Two fermions and an impurity in a one-dimensional trap

Two identical fermions A of mass 2 and an atom B of mass 3 move on a continuous line, each in a harmonic trap with ħ = ω = 1. Pairs repel by gδ(x − x′), with g(AB) = 0.5. E is the third level of even parity of the internal motion, without the centre of mass's ½.

Bounds are rounded outwards (lower ones down, upper ones up). Gaps come from the printed numbers.

In mass-scaled coordinates this is a plane oscillator, where a pair of reduced mass μ makes a δ line of strength γ = g√μ: 0.5√(6/5) = 0.54772 for AB. Each ordering fills a wedge of angle φ, with cos²φ = 1 × (6/5)/2² = 3/10 (56.789°) for AAB and cos²φ = (6/5) × (6/5)/3² = 4/25 (66.422°) for ABA. Free levels are 3, 5, 5, 7, 7, 7, 9, 9, …, and hard cores on all three pairs give 1 + 360°/66.422° in ABA, so 5 ≤ E ≤ 6.420.

In the free states with (3, 1) and (1, 3) quanta along and across AA, √π V = 2 × 0.54772 × [[0.3308, 0.1417], [0.1417, 0.5407]] ≈ [[0.362, 0.155], [0.155, 0.592]], with eigenvalues 0.284 and 0.670, so first order estimates 5 + 0.670/√π = 5.378.

Weinstein weakens each line by letting it act on only n Hermite modes. With G their free resolvent, each negative eigenvalue of 1/γ + G(ε) is a level lifted above ε. Take ε = 5.1 and the mode exp(−x²/2), which leaves 4.6 for the motion across. On one line G = Γ(−2.05)/2Γ(−1.55) = −2.0756. Between lines √π G = Σⱼ C(2j, j) 4⁻ʲ cos²ʲφ/(2j + 1 − ε):
AB and the other AB: −1/4.1 − (2/25)/2.1 − (6/625)/0.1 + (4/3125)/1.9 + 0.000179/3.9 + …, so the whole series gives G = −0.2129.
On the normalized difference of the AB modes, 1/γ + G = 1.8257 − 2.0756 + 0.2129 ≈ −0.037. Of three free levels under 5.1, two can stay, so E ≥ 5.1. At 5.15, 0.656 lifts zero of three, too few.

Rayleigh–Ritz with polynomials in each wedge's polar coordinates gives upper bounds. Gaps are relative to the shift from 5, about 0.312.
n | trial functions | lower | upper | gap | time
1 | hard cores | 5.10 | 6.42 | 423% | 20 ms
2 | hard cores | 5.16 | 6.42 | 404% | 30 ms
4 | 36 | 5.31204 | 5.31245 | 0.13% | 30 ms
8 | 78 | 5.31205367 | 5.31205389 | 7.1×10⁻⁵% | 40 ms
So 5.31205367 ≤ E ≤ 5.31205389.

The same methods enclose the other low levels of this symmetry.
level | free | bounds (lower at n = 8) | all cores hard
lowest | 3 | [3.318411, 3.318412] | 1 + 180°/56.789° ≈ 4.170 in AAB
second | 5 | [5.163063, 5.163064] | 3 + 180°/56.789° ≈ 6.170 in AAB
fourth | 7 | [7.027686, 7.027687] | 1 + 360°/56.789° ≈ 7.339 in AAB
fifth | 7 | [7.142795, 7.142796] | 5 + 180°/56.789° ≈ 8.170 in AAB
sixth | 7 | [7.303085, 7.303087] | 3 + 360°/66.422° ≈ 8.420 in ABA

Scaling all couplings:
g(AB) | lower at n = 16 | upper
0.05 | 5.0370973 | 5.0370974
0.25 | 5.1715908 | 5.1715909
1 | 5.5214785 | 5.5214787
5 | 6.0522492 | 6.0522494